First hole band in a continuum model of WSe₂/MoSe₂ at 4.5°

Take a moiré period of 4.2 nm and a mass of 0.43 mₑ, rounded so that a wave p = (h, j), in reciprocal vectors 60° apart, costs 264|p|² = 264(h² + hj + j²) meV. Summing over g = (1, 0), (−1, 1), (0, −1), and with illustrative couplings, one valley's holes see −22 Σ cos(g·r + 140°). K is (1/3, 1/3). With bands E₁(k) ≤ E₂(k) ≤ …, bound the first one's width W and the gap Δ = min E₂ − max E₁.

Bounds not marked as approximate are rounded outwards (lower ones down, upper ones up), scaled squared distances up and margins down. Percentages and bounds on W and Δ come from the printed numbers.

The potential is at least −62.1, so H ≥ 264|p|² − 62.1. Using that on the waves beyond a cutoff, in the Schur complement, gives a lower matrix to set against Ritz's. At Γ and ±K, combine each wave with its turns by 120°, which takes (1, 0) to (−1, 1), and by 240°, weighted by 1, ωᵐ and ω²ᵐ, with ω = exp(2πi/3). H conserves this rotation index m, and the waves with |p|² ≤ 1/3 give these small matrices:

k | m | diagonal entry | lowest level ≤ | with more waves
Γ | 0 | 0 | 0 | [−2.9, −2.8]
Γ | 1 | – | – | [252.2, 252.3]
Γ | 2 | – | – | [252.2, 252.3]
K | 0 | 88 − 22 cos 140° ≈ 104.85 | 104.9 | [103.2, 103.3]
K | 1 | 88 − 22 cos 260° ≈ 91.82 | 91.9 | [91.2, 91.3]
K | 2 | 88 − 22 cos 20° ≈ 67.33 | 67.4 | [65.3, 65.4]

Time reversal gives −K the levels of K, with m = 1 and 2 exchanged. In the whole zone |k| ≤ 1/√3, and one lower matrix serves for all levels below 245 if the omitted waves lie higher:

waves | omitted waves at least | upper − lower for E₁ and E₂ at the corners
13 | 264(√4 − 1/√3)² − 62.1 ≈ 472 | up to about 0.60
19 | 264(√7 − 1/√3)² − 62.1 ≈ 1067 | up to about 0.0011

The symmetry k → −k, the rotations and a mirror with complex conjugation leave 1/12 of the zone, a triangle with corners Γ = (0, 0), M = (1/2, 0) and K = (1/3, 1/3). Cut it into cells, and let μ ≤ E₁ be the lower matrix's least eigenvalue. For any point c, μ − 264|k − c|² is concave in k, so its least value at the corners bounds the whole cell. With rounded entries, four triangles give E₁ ≥ −3.4:

corners | μ there | c | 264 × squared distance to c | least difference
Γ, (1/4, 0), (1/12, 1/12) | −2.9, 13.1, 2.5 | Γ | 0, 16.5, 5.5 | −3.4
(1/12, 1/12), (1/4, 0), (1/6, 1/6) | 2.5, 13.1, 18.4 | (1/12, 1/12) | 0, 5.5, 5.5 | 2.5
(1/6, 1/6), M, K | 18.4, 51.4, 65.3 | (1/6, 1/6) | 0, 22.0, 22.0 | 18.4
(1/4, 0), M, (1/6, 1/6) | 13.1, 51.4, 18.4 | (1/4, 0) | 0, 16.5, 5.5 | 12.9

From above, freeze each cell's lowest state at its centre. Its energy is convex in k, so the corners prove E₁ ≤ 76.9:

corners | frozen state's energy there
Γ, M, (1/6, 1/6) | −2.1, 61.5, 18.6
(1/6, 1/6), (1/3, 1/12), (1/4, 1/4) | 18.8, 34.2, 44.5
(1/4, 1/4), (1/3, 1/12), K | 44.5, 35.5, 76.9
(1/3, 1/12), M, K | 38.2, 55.0, 74.9

E₂ is bounded from below like E₁, after adding to the lower matrix a large multiple of the projector on the centre's lowest state, which has rank one. Conversely, E₁ ≤ −2.8602 at Γ, E₁ ≥ 65.3370 at K and E₂ ≤ 75.3080 at M, so Δ ≤ 9.9710 and W ≥ 68.1972. The slack is the distance to that, as a share of it. Now bisect the worst cell repeatedly, each half keeping its parent's bound if that is better. Here the corner values and distances aren't rounded.

triangles, at most | min E₁ ≥ | max E₁ ≤ | min E₂ ≥ | W ≤ | slack | time
4 | −2.9 | 76.9 | 67.4 | 79.8 | 17% | 63 ms
16 | −2.87 | 65.93 | 74.66 | 68.80 | 0.88% | 0.2 s
64 | −2.8637 | 65.3379 | 75.3075 | 68.2016 | 0.0065% | 0.8 s

So 68.1972 ≤ W ≤ 68.2016 and 9.9696 ≤ Δ ≤ 9.9710 meV. The band is isolated, with Δ/W ≥ 0.14, and has m = 0, 2 and 1 at Γ, K and −K.

As the amplitude varies from its 22 meV, these are the lowest state's m and the least margin by which it lies below the next:

amplitude | Γ | K | −K
2 | 0, by 262 | 2, by 2.2 | 1, by 2.2
6 | 0, by 258 | 2, by 6.7 | 1, by 6.7
20 | 0, by 247 | 2, by 23 | 1, by 23
60 | 0, by 238 | 2, by 76 | 1, by 76